Boundary terms in a cluster bound for the extended Hubbard model on the chain at n = 1/2

Spin-½ electrons move on an infinite one-dimensional lattice. The bonds are j–(j+1). Each site has two bonds.

  H = Σ_bonds [−t T_ij + V n_i n_j] + Σ_sites U d_i,

with T_ij = Σ_σ (c†_iσ c_jσ + h.c.), n_i = n_i↑ + n_i↓ and d_i = n_i↑ n_i↓. Here t = 1, V = 1 and U = 4. There are n = 1/2 electrons per site, and e is the ground-state energy per site.

Take 5 consecutive sites, numbered 1 to 5. Which equalities between the means of equivalent operators raise its lower bound on e most, starting from equal weights?

Bounds are rounded outwards (lower ones down, upper ones up). Gaps and percentages come from the printed numbers.

Averaging a ground state over the lattice's symmetries keeps its energy and gives equivalent terms equal means. So if a cluster operator h has the same total coefficient, for each type of term, as one cell of H − μ Σ n_i, then e − 0.5μ = ⟨h⟩, which is at least the lowest level λ of h over all sectors of particle number and Sᶻ. Each bound has its own best μ, and a cluster's means refer to a mixture of the lowest states of h with the right density. The cluster has the bonds 12 23 34 45. Equal weights give
  h = −0.25(T_12 + T_23 + T_34 + T_45) + 0.8(d_1 + d_2 + d_3 + d_4 + d_5) + 0.25(n_1 n_2 + n_2 n_3 + n_3 n_4 + n_4 n_5) − μ[0.2(n_1 + n_2 + n_3 + n_4 + n_5)],
and e ≥ −0.6898 at μ ≈ 0.03. The largest sector has 100 states. Some of the means that should agree are (uncertified)
  d_1 0.007, d_2 0.030, d_3 0.025;
  T_12 0.933, T_23 0.845;
  n_1 n_2 0.090, n_2 n_3 0.148;
  n_1 0.477, n_2 0.528, n_3 0.490.

Upper bounds come from trial states. Uncorrelated sites, filled at random so as to minimize just the on-site terms, have energy 0.25. A Hartree–Fock state in a quadrupled cell (local spins up to 0.27, hardly any net spin, densities that differ by up to 0.22 on equivalent sites) gives e ≤ −0.5523. Matrix-product states of bond dimension 16, 40 and 100 give e ≤ −0.6101, −0.6128 and −0.6132. A gap is the distance from a lower bound to −0.6132, relative to the energy 0.25 + 0.6132 = 0.8632 gained over the uncorrelated sites.

If operators F and G are equivalent in the lattice, a multiple of F − G may be added to h, and the best one forces ⟨F⟩ = ⟨G⟩. Below, operators are averaged over the permutations generated by (1 5)(2 4). We write S_i for the spin at i, X_ij = Σ_σ (c†_iσ c_jσ + h.c.) n_i,−σ, Y_ij = Σ_σ (c†_iσ c_jσ + h.c.)(n_i,−σ − n_j,−σ)², S_ij = ½ c†_i σ c_j + h.c. (σ being the Pauli matrices) and R_kij = c†_k↑ c†_k↓ (c_i↓ c_j↑ + c_j↓ c_i↑) + h.c. For the five types of operator whose means disagree most, among simple ones on up to three orbitals, imposing just the most violated relation gives
  X_23 − X_12, with mean 0.098: e ≥ −0.6811;
  Y_23 − Y_12, with mean 0.096: e ≥ −0.6864;
  n_2 T_45 − n_1 T_34, with mean 0.089: e ≥ −0.6872;
  T_12 − T_23, with mean 0.088: e ≥ −0.6880;
  n_3 T_12 − n_1 T_23, with mean 0.086: e ≥ −0.6842.
Each step below makes such trials and keeps the best, reoptimizing all coefficients.
step | F | G | ⟨F⟩, ⟨G⟩ before | both after | lower bound | its rise as a share of the starting gap
1 | X_23 | X_12 | 0.166, 0.068 | 0.116 | −0.6811 | 11%
2 | T_12 | T_23 | 0.956, 0.787 | 0.879 | −0.6729 | 11%
3 | R_314 | R_214 | 0.154, 0.092 | 0.114 | −0.6661 | 8.9%
4 | R_134 | R_245 | 0.048, 0.030 | 0.038 | −0.6653 | 1.0%
5 | n_1 | n_3 | 0.504, 0.493 | 0.499 | −0.6651 | 0.3%
6 | X_25 | X_14 | 0.085, 0.075 | 0.080 | −0.6648 | 0.4%
7 | R_123 | R_234 | 0.093, 0.089 | 0.089 | −0.6647 | 0.1%
8 | S_1·S_23 | S_2·S_34 | −0.175, −0.186 | −0.180 | −0.6645 | 0.3%
9 | T_13 | T_24 | 0.647, 0.632 | 0.639 | −0.6639 | 0.8%
10 | X_21 | X_23 | 0.135, 0.126 | 0.126 | −0.6633 | 0.8%
11 | n_1 | n_2 | 0.509, 0.487 | 0.500 | −0.6623 | 1.3%
12 | n_1 S_2·S_4 | n_2 S_3·S_5 | −0.015, −0.020 | −0.017 | −0.6617 | 0.8%

At step 3 the largest mismatch, 0.128 between T_13 and T_24, would have gained 0.0036, against 0.0068 for the one kept. Steps 1, 3, 4, 6, 7, 8, 9, 10 and 12 bring in operators that h did not contain. Rounded to three decimals, the final certificate, at μ = 0.049, adds to h
  0.438(X_23 − X_12) − 0.048(T_12 − T_23) + 0.023(R_314 − R_214) + 0.145(R_134 − R_245) + 0.164(n_1 − n_3) + 0.448(X_25 − X_14) + 0.371(R_123 − R_234) + 0.263(S_1·S_23 − S_2·S_34) + 0.066(T_13 − T_24) + 0.256(X_21 − X_23) + 0.081(n_1 − n_2) + 0.235(n_1 S_2·S_4 − n_2 S_3·S_5).
With 0, 1, 2, … electrons the lowest levels are about 0.00, −0.51, −0.686, −0.686, −0.58, −0.24, 0.63, 2.13, 3.62, 5.87, 7.90. The proved minimum gives e ≥ −0.6864 + 0.049 × 0.5 = −0.6619. A separate certificate, not shown, has less rounded coefficients, and its own minimum over all particle numbers gives −0.6617.

Optimizing the weights of H's terms imposes 6 relations and gives −0.6656. Whole families, with P_ij = c†_i↑ c†_i↓ c_j↓ c_j↑ + h.c., add to that:
family | more relations | lower bound | share of that gap closed
+ S_k·S_ij | 6 | −0.6629 | 5.2%
+ n_k T_ij | 6 | −0.6646 | 1.9%
+ S_i·S_j | 2 | −0.6648 | 1.5%
+ R_kij | 6 | −0.6649 | 1.3%
+ X_ij | 6 | −0.6652 | 0.8%
+ T_ij | 1 | −0.6653 | 0.6%
+ n_i n_j | 1 | −0.6654 | 0.4%
+ n_k S_i·S_j | 6 | −0.6654 | 0.4%
+ Y_ij | 2 | −0.6654 | 0.4%
+ n_k n_i n_j | 2 | −0.6654 | 0.4%
+ n_i d_j | 6 | −0.6655 | 0.2%
+ d_k T_ij | 6 | −0.6655 | 0.2%
+ the families on up to two orbitals together | 22 | −0.6611 | 8.6%
+ the families on up to three orbitals together | 60 | −0.6600 | 11%
The first eight families' largest mismatches at the optimized weights are S_1·S_23 −0.170 against S_2·S_34 −0.188; n_3 T_24 0.161 against n_2 T_13 0.149; S_1·S_3 −0.109 against S_2·S_4 −0.121; R_324 0.169 against R_213 0.163; X_24 0.141 against X_13 0.134; T_24 0.645 against T_13 0.635; n_2 n_4 0.242 against n_1 n_3 0.237; n_2 S_3·S_5 −0.017 against n_1 S_2·S_4 −0.020.
The families P_ij, d_i d_j and d_k S_i·S_j, with ten relations in all, gain next to nothing alone and have no row. The last row took 3 s from a warm start, and the twelve chosen relations reach 94% of its gain over their starting point.

The gap 0.0468 of the best bound splits among the terms of H by the difference of their uncertified means:
term | coefficient per site | mean in the bound | in the best trial state | part of the gap
d_i | 4 | 0.02028 | 0.01935 | −0.0037
T_ij | −1 | 0.86950 | 0.82322 | 0.0463
n_i n_j | 1 | 0.12838 | 0.13255 | 0.0042

Result: −0.6600 ≤ e ≤ −0.6132, a gap of 5.4%. The lower bound comes from adding the families on up to three orbitals together, by a separate certificate that is not shown. The best mean-field energy found, −0.5523, is too high by 0.0609 to 0.1077.